Which solvable potential comes closest to the Lorentzian-screened Coulomb potential?

In the continuum in three dimensions, H = −½∇² + V(r) in atomic units, with V(r) = −1/(r(1 + 0.004r²)). With n radial nodes, bound the levels (n = 0, ℓ = 0), (n = 0, ℓ = 1), (n = 1, ℓ = 0) and (n = 0, ℓ = 2) by pointwise comparison with solvable potentials. Errors, in brackets, are relative to the binding energy.

Bounds are rounded outwards (lower ones down, upper ones up). Errors and the gap come from the printed numbers.

Let U be V plus the centrifugal term. If U − W ≥ c everywhere, min–max puts each level above c plus W's level, and U − W ≤ c puts it below. Each c is proved in interval arithmetic, for rounded parameters. Only some of the forms tried are listed. On each side the last is the best, leaving aside any that barely improves on a simpler one or whose fitted range far exceeds the state's radius. Errors are measured from the middle of the node count's interval.

For n = 0, ℓ = 0, U = −1/(r(1 + 0.004r²)), and a validated node count gives −0.494136 < E < −0.494135.
- The Coulomb form, W = ½[s(s − 1)/r² − b/r], has the level ½[−b²/(2n + 2s)²]. With s = 1 and b = 2: W = −1/r and U − W ≥ 0, tightest at r = 0 and ∞. Adding ½[−(2/2)²] ≈ −0.50000 gives E ≥ −0.5000 (1.2%).
- From below, the search found no gain, after rounding, from moving s away from 1 in the Coulomb form.
- Coulomb, with s = 1 and b = 2: W = −1/r and U − W ≤ 0.0317, tightest at r ≈ 16. Adding ½[−(2/2)²] ≈ −0.5000 gives E ≤ −0.468 (5.3%).
- Kratzer, with s = 1.01 and b = 2.05: W = 0.00505/r² − 1.025/r and U − W ≤ 0.0333, tightest at r ≈ 0.41 and 15. Adding ½[−(2.05/2.02)²] ≈ −0.5150 gives E ≤ −0.481 (2.7%).
- The trigonometric Rosen–Morse form, W = ½[s(s − 1)α²/sin²(αr) − bα cot(αr)], has the level ½[−b²/(2n + 2s)² + α²(n + s)²] inside a wall at π/α. With α = 0.11, s = 1 and b = 2: W = −0.11 cot(0.11r) and U − W ≤ 0, tightest at r = 0. Adding ½[0.11² − (2/2)²] ≈ −0.493950 gives E ≤ −0.49395 (0.038%).
The gap is 1.2%. This is how far the two best curves lie from U:
r | 0.28 | 0.66 | 1.3 | 2.3 | 3.7
probability inside r | 2% | 15% | 49% | 84% | 98%
Coulomb, below | 0.0011 | 0.0026 | 0.0052 | 0.0090 | 0.0140
trigonometric Rosen–Morse, above | 0.00001 | 0.00003 | 0.0001 | 0.0003 | 0.0011

For n = 0, ℓ = 1, U = −1/(r(1 + 0.004r²)) + 1/r², and a validated node count gives −0.108013 < E < −0.108012.
- Kratzer, with s = 1.88 and b = 1.81: W = 0.8272/r² − 0.905/r and U − W ≥ −0.00103, tightest at r ≈ 2.8 and ∞. Adding ½[−(1.81/3.76)²] ≈ −0.11586 gives E ≥ −0.1169 (8.2%).
- The Eckart form, W = ½[s(s − 1)α²/sinh²(αr) − bα coth(αr)], has the level ½[−b²/(2n + 2s)² − α²(n + s)²] if b > 2α(n + s)². With α = 0.028, s = 2 and b = 2.1: W = 0.000784/sinh²(0.028r) − 0.0294 coth(0.028r) and U − W ≥ 0.02882, tightest at r ≈ 3.7. Adding ½[−(2.1/4)² − 0.056²] ≈ −0.13938 gives E ≥ −0.1106 (2.4%).
- Coulomb, with s = 2 and b = 2: W = 1/r² − 1/r and U − W ≤ 0.0317, tightest at r ≈ 16. Adding ½[−(2/4)²] ≈ −0.1250 gives E ≤ −0.093 (14%).
- Kratzer, with s = 2.1 and b = 2.28: W = 1.155/r² − 1.14/r and U − W ≤ 0.0411, tightest at r ≈ 2.8 and 11. Adding ½[−(2.28/4.2)²] ≈ −0.14735 gives E ≤ −0.1062 (1.7%).
- Trigonometric Rosen–Morse, with α = 0.075, s = 2.02 and b = 2.07: W = 0.005794875/sin²(0.075r) − 0.077625 cot(0.075r) and U − W ≤ 0.012198, tightest at r ≈ 5.3. Adding ½[0.1515² − (2.07/4.04)²] ≈ −0.119789 gives E ≤ −0.10759 (0.39%).

For n = 1, ℓ = 0, U = −1/(r(1 + 0.004r²)), and a validated node count gives −0.10535 < E < −0.10534.
- Coulomb, with s = 1 and b = 2: W = −1/r and U − W ≥ 0, tightest at r = 0 and ∞. Adding ½[−(2/4)²] ≈ −0.1250 gives E ≥ −0.125 (19%).
- Eckart, with α = 0.026, s = 1 and b = 2.09: W = −0.02717 coth(0.026r) and U − W ≥ 0.02702, tightest at r ≈ 3.5 and 140. Adding ½[−(2.09/4)² − 0.052²] ≈ −0.13786 gives E ≥ −0.1109 (5.3%).
- Coulomb, with s = 1 and b = 2: W = −1/r and U − W ≤ 0.0317, tightest at r ≈ 16. Adding ½[−(2/4)²] ≈ −0.1250 gives E ≤ −0.093 (12%).
- Kratzer, with s = 1.04 and b = 2.1: W = 0.0208/r² − 1.05/r and U − W ≤ 0.03486, tightest at r ≈ 14. Adding ½[−(2.1/4.08)²] ≈ −0.13246 gives E ≤ −0.0976 (7.4%).
- Trigonometric Rosen–Morse, with α = 0.084, s = 1 and b = 2: W = −0.084 cot(0.084r) and U − W ≤ 0.00665, tightest at r ≈ 6.3. Adding ½[0.168² − (2/4)²] ≈ −0.11089 gives E ≤ −0.1042 (1.1%).

For n = 0, ℓ = 2, U = −1/(r(1 + 0.004r²)) + 3/r², and a validated node count gives −0.028869 < E < −0.028868.
- Eckart, with α = 0.048, s = 3 and b = 2.34: W = 0.006912/sinh²(0.048r) − 0.05616 coth(0.048r) and U − W ≥ 0.05607, tightest at r ≈ 7.8 and ∞. Adding ½[−(2.34/6)² − 0.144²] ≈ −0.08642 gives E ≥ −0.0304 (5.3%).
- The Pöschl–Teller form, W = ½[α²s(s − 1)/sinh²(αr) − α²b(b + 1) sech²(αr)], has the level ½[−α²(b − s − 2n)²] if b > s + 2n. With α = 0.13, s = 2.11 and b = 3.46: W = 0.019790745/sinh²(0.13r) − 0.13039702 sech²(0.13r) and U − W ≥ −0.01488, tightest at r ≈ 4.7 and 11. Adding ½[−(0.13·1.35)²] ≈ −0.01540 gives E ≥ −0.0303 (5.0%).
- Coulomb, with s = 3 and b = 2: W = 3/r² − 1/r and U − W ≤ 0.03163, tightest at r ≈ 16. Adding ½[−(2/6)²] ≈ −0.05556 gives E ≤ −0.0239 (17%).
- Kratzer, with s = 3.09 and b = 2.34: W = 3.22905/r² − 1.17/r and U − W ≤ 0.043283, tightest at r ≈ 3.7 and 9.8. Adding ½[−(2.34/6.18)²] ≈ −0.071684 gives E ≤ −0.02840 (1.6%).
- Eckart, with α = 0.042, s = 3.18 and b = 2.56: W = 0.0061143768/sinh²(0.042r) − 0.05376 coth(0.042r) and U − W ≤ 0.061379, tightest at r ≈ 12. Adding ½[−(2.56/6.36)² − 0.13356²] ≈ −0.0899286 gives E ≤ −0.02854 (1.1%).

By these comparisons, the step from (n = 0, ℓ = 1) up to (n = 1, ℓ = 0) is between −0.0034 and 0.0064, which leaves their order open.